Intermediate Hamiltonians for a harmonic trap with a soft Coulomb centre in two dimensions

In the continuum in two dimensions, H = −½∇² + V(r) (ħ = 1, unit mass), with V(r) = r²/2 − 4/√(1 + r²). Bound the lowest level E with |m| = 1 and with |m| = 2, by splitting off a solvable harmonic Hamiltonian H₀ and projecting the rest on N functions. Errors, in brackets, are relative to the kinetic energy.

Bounds are rounded outwards (lower ones down, upper ones up). Errors come from the printed numbers.

Write H = H₀ + W with W > 0. By Cauchy–Schwarz, W ≥ Σ|i⟩(B⁻¹)ᵢⱼ⟨j| for any N functions, where Bᵢⱼ = ⟨i|1/W|j⟩. Bazley takes H₀'s lowest eigenstates, so the levels are bounded below by those of an N×N matrix, but capped at the first level of H₀ that is left out. Ritz's upper bound uses ⟨i|W|j⟩ in place of B⁻¹. Integrals and eigenvalues are enclosed in interval arithmetic, and errors are measured from the middle of a validated node count's interval. The tables give that matrix's lowest eigenvalue, the cap, and the resulting bounds.

For |m| = 1, −0.605654 < E < −0.605653, with a kinetic energy near 1.39, and the next level is between 1.84678 and 1.84679, with a kinetic energy near 2.34. The base potential 0.5r² − 4.25 leaves W = 4.25 − 4/√(1 + r²). H₀'s levels begin −9/4, −1/4 and 7/4, and its first two reduced radial functions are r^(3/2) e^(−r²/2) and (1 − r²/2)r^(3/2) e^(−r²/2). In the first, ⟨1/W⟩ ≈ 0.6471086, whose inverse 1.54534 replaces ⟨W⟩ ≈ 1.76574. For N = 2, with normalized functions, B ≈ [[0.647109, 0.203709], [0.203709, 0.598980]] and B⁻¹ ≈ [[1.73062, −0.588571], [−0.588571, 1.86967]].
N | matrix's lowest | cap | lower | Ritz | lower, next level
1 | −0.7047 | −1/4 | −0.705 (7.1%) | −0.48 (9.0%) | −0.25 (90%)
2 | −0.6706 | 7/4 | −0.671 (4.7%) | −0.581 (1.8%) | 1.750 (4.1%)
3 | −0.6323 | 3.75 | −0.633 (2.0%) | −0.5998 (0.42%) | 1.769 (3.3%)
4 | −0.6162 | 5.75 | −0.617 (0.82%) | −0.6039 (0.13%) | 1.808 (1.7%)
6 | −0.60756 | 9.75 | −0.6076 (0.14%) | −0.60545 (0.015%) | 1.8392 (0.32%)

Lowering the base to 0.5r² − 7.2 makes W more nearly constant, but lowers the caps. In its lowest state, ⟨1/W⟩ ≈ 0.214975, whose inverse 4.65170 replaces ⟨W⟩ ≈ 4.71574. For N = 2, with normalized functions, B ≈ [[0.214975, 0.0223079], [0.0223079, 0.201952]] and B⁻¹ ≈ [[4.70564, −0.519792], [−0.519792, 5.00909]].
N | matrix's lowest | cap | lower | Ritz | lower, next level
1 | −0.5483 | −3.2 | −3.20 (187%) | −0.48 (9.0%) | −3.20 (216%)
2 | −0.606223 | −1.2 | −1.20 (43%) | −0.581 (1.8%) | −1.20 (130%)
3 | −0.60869 | 0.8 | −0.6087 (0.22%) | −0.5998 (0.42%) | 0.80 (45%)
4 | −0.60734 | 2.8 | −0.6074 (0.13%) | −0.6039 (0.13%) | 1.8428 (0.17%)
6 | −0.606041 | 6.8 | −0.60605 (0.029%) | −0.60545 (0.015%) | 1.8454 (0.059%)
The cap sets the lower bound on E at N = 1 and 2.
The lowered base gives the better lower bound on E at N = 3, 4 and 6.

For |m| = 2, 0.770967 < E < 0.770968, with a kinetic energy near 1.91, and the next level is between 3.048463 and 3.048464, with a kinetic energy near 2.85. With the base 0.5r² − 4.25, H₀'s levels begin −5/4, 3/4 and 2.75, and its first two reduced radial functions are r^(5/2) e^(−r²/2) and (1 − r²/3)r^(5/2) e^(−r²/2). In the first, ⟨1/W⟩ ≈ 0.5030647, whose inverse 1.98782 replaces ⟨W⟩ ≈ 2.11319. For N = 2, with normalized functions, B ≈ [[0.5030647, 0.1109507], [0.1109507, 0.4872788]] and B⁻¹ ≈ [[2.09292, −0.476546], [−0.476546, 2.16072]].
N | matrix's lowest | cap | lower | Ritz | lower, next level
1 | 0.7378 | 3/4 | 0.737 (1.8%) | 0.864 (4.9%) | 0.75 (81%)
2 | 0.7384 | 2.75 | 0.738 (1.7%) | 0.788 (0.89%) | 2.75 (10%)
3 | 0.7569 | 4.75 | 0.756 (0.78%) | 0.7750 (0.21%) | 3.000 (1.7%)
4 | 0.76523 | 6.75 | 0.7652 (0.30%) | 0.7721 (0.059%) | 3.024 (0.86%)
6 | 0.76991 | 43/4 | 0.7699 (0.056%) | 0.77110 (0.0069%) | 3.0435 (0.17%)

Lowering the base to 0.5r² − 7.2 makes W more nearly constant, but lowers the caps. In its lowest state, ⟨1/W⟩ ≈ 0.19920104, whose inverse 5.02005 replaces ⟨W⟩ ≈ 5.06319. For N = 2, with normalized functions, B ≈ [[0.1992010, 0.01662593], [0.01662593, 0.1926139]] and B⁻¹ ≈ [[5.05648, −0.436462], [−0.436462, 5.22941]].
N | matrix's lowest | cap | lower | Ritz | lower, next level
1 | 0.8201 | −2.2 | −2.20 (156%) | 0.864 (4.9%) | −2.20 (184%)
2 | 0.77209 | −0.2 | −0.20 (51%) | 0.788 (0.89%) | −0.20 (114%)
3 | 0.76932 | 1.8 | 0.7693 (0.087%) | 0.7750 (0.21%) | 1.80 (44%)
4 | 0.769971 | 3.8 | 0.76997 (0.052%) | 0.7721 (0.059%) | 3.0458 (0.093%)
6 | 0.770734 | 7.8 | 0.77073 (0.012%) | 0.77110 (0.0069%) | 3.04749 (0.034%)
The cap sets the lower bound on E at N = 1 and 2.
The lowered base gives the better lower bound on E at N = 3, 4 and 6.